SU(4) electrons at fillings 1/3, 3/5 and 7/3 of the lowest Landau level, in an inversion layer

Electrons with four degenerate flavours on the infinite plane are confined to the lowest Landau level, with ν particles per flux quantum. Lengths are in magnetic lengths ℓ, and energies in e²/ℓ. The Coulomb law is averaged over a frozen Fang–Howard profile of density ∝ z² exp(−z/0.8). The pair potential v(r) has the transform v̂(k) = (2π/k)(8 + 7.2k + 1.92k²)/(8(1 + 0.8k)³). We bound ε, the least interaction energy per particle less the uniform mean field, over all flavour states, in this projected model.

Bounds are rounded outwards: lower ones and their terms down, and upper ones (the trial states' energies) up. Gaps and percentages come from the printed numbers.

The guiding centres Rⱼ have a structure factor s = ⟨|Σⱼ exp(ik·Rⱼ)|²⟩/N ≥ 0, averaged over angles and without the mean density's peak. Write x = k² and [f] = ∫s f exp(−x/2) dx. A particle has on average aₘ = 2ν − 2(−1)ᵐ + [Lₘ] ≥ 0 partners of relative angular momentum m, with Laguerre's Lₘ(x). Swapping a pair's flavours gives −(−1)ᵐ, so the SU(4) generators' structure factor, also nonnegative, has moments [Lₘ]′ = 15/2 − (5/4)aₘ for even m and −15/2 + (3/4)aₘ for odd m. Pairs of holes can't be negative in number either, so aₘ ≥ 20 − 40/ν for odd m and 12 − 24/ν for even m. With U = v̂/(4π), ε = ε₀ + [U]/2, where ε₀ = −½∫U exp(−x/2) dx = −0.31847, rounded down. Since s ≥ 0, any W ≤ U has [W] ≤ [U], and any Y ≥ 0 has [Y] ≥ 0. A certificate is a W whose moment the constraints bound from below. Interval arithmetic proves each inequality for all x > 0.

ν = 1/3.
W = 0.1121L₀ + 0.0212L₁ = 0.1333 − 0.0212x ≤ U

x | 0.5 | 1 | 2 | 3 | 4 | 7 | 10 | 15
U | 0.3236 | 0.1835 | 0.1005 | 0.0697 | 0.0535 | 0.0316 | 0.0225 | 0.0152
W | 0.1227 | 0.1121 | 0.0909 | 0.0697 | 0.0485 | −0.0151 | −0.0787 | −0.1847

So [W] = 0.1818 − 0.2666ν + 0.1121a₀ + 0.0212a₁, and ε ≥ −0.31847 + 0.04646 = −0.27201.

ν = 3/5.
W = 0.0761L₀ + 0.0082L₁ = 0.0843 − 0.0082x ≤ U

x | 0.5 | 1 | 2 | 5 | 7 | 10 | 15
U | 0.3236 | 0.1835 | 0.1005 | 0.0434 | 0.0316 | 0.0225 | 0.0152
W | 0.0802 | 0.0761 | 0.0679 | 0.0433 | 0.0269 | 0.0023 | −0.0387

So [W] = 0.1358 − 0.1686ν + 0.0761a₀ + 0.0082a₁, and ε ≥ −0.31847 + 0.01732 = −0.30115.

ν = 7/3. No short certificate was found that gains much.

Upper bounds come from Hartree–Fock states with full flavours and one partly filled. Uniform occupation f of a flavour gives its particles fε₀.

State | ν = 1/3 | ν = 3/5 | ν = 7/3
uniform occupation | −0.1061 | −0.1910 | −0.2881
stripes | −0.2257 (period 4.5) | −0.2644 (period 4.4) | −0.3052 (period 4.5)
triangular Wigner crystal | −0.2441 | −0.2734 (of holes) | −0.3078
triangular crystal of 2-particle bubbles | −0.2252 | −0.2663 (of holes) | −0.3051

Optimized lower bounds follow, first from the pair constraints up to a given m, and last with one group of them left out.

Constraints | ν = 1/3 | ν = 3/5 | ν = 7/3 | Time
s ≥ 0 alone | −0.3185 | −0.3185 | −0.3185 | –
m ≤ 1 | −0.2720 | −0.3011 | −0.3185 | 0.05 s
m ≤ 3 | −0.2669 | −0.3011 | −0.3185 | 0.06 s
m ≤ 5 | −0.2669 | −0.3010 | −0.3185 | 0.08 s
m ≤ 7 | −0.2669 | −0.3008 | −0.3185 | 0.09 s
m ≤ 11 | −0.2668 | −0.3008 | −0.3185 | 0.2 s
m ≤ 15 | −0.2668 | −0.3008 | −0.3185 | 0.2 s
m ≤ 19 | −0.2667 | −0.3008 | −0.3185 | 0.2 s
m ≤ 19 without aₘ ≥ 0 | −0.3185 | −0.3185 | −0.3185 | –
m ≤ 19 without the flavour channel | −0.2667 | −0.3008 | −0.3185 | –
m ≤ 19 without hole pairs | – | – | −0.3185 | –

With gaps relative to the best trial energy:
At ν = 1/3, −0.2667 ≤ ε ≤ −0.2441 (9.3%); at maximal polarization, the pair constraints of the one partly filled flavour give ε ≥ −0.2662.
At ν = 3/5, −0.3008 ≤ ε ≤ −0.2734 (10%); at maximal polarization, the pair constraints of the one partly filled flavour give ε ≥ −0.2910.
At ν = 7/3, −0.3185 ≤ ε ≤ −0.3078 (3.5%); at maximal polarization, the pair constraints of the one partly filled flavour give ε ≥ −0.3110.

The first amplitudes at the relaxations' optima are uncertified, and 0 means under 0.0005. They're left out for ν = 7/3.

m | 0 | 1 | 2 | 3 | 4 | 5 | 6 | 7
pseudopotential Vₘ | 0.517 | 0.354 | 0.287 | 0.248 | 0.222 | 0.203 | 0.188 | 0.176
ν = 1/3: aₘ with pair constraints | 0 | 0 | 0 | 0 | 0.49 | 5.36 | 0.12 | 0
in the best trial state | 0 | 0.28 | 0 | 1.40 | 0 | 2.08 | 0 | 1.52
ν = 3/5: aₘ with pair constraints | 0 | 0 | 2.41 | 3.68 | 0 | 0 | 0 | 0
in the best trial state | 0 | 1.72 | 0 | 2.67 | 0 | 2.74 | 0 | 2.19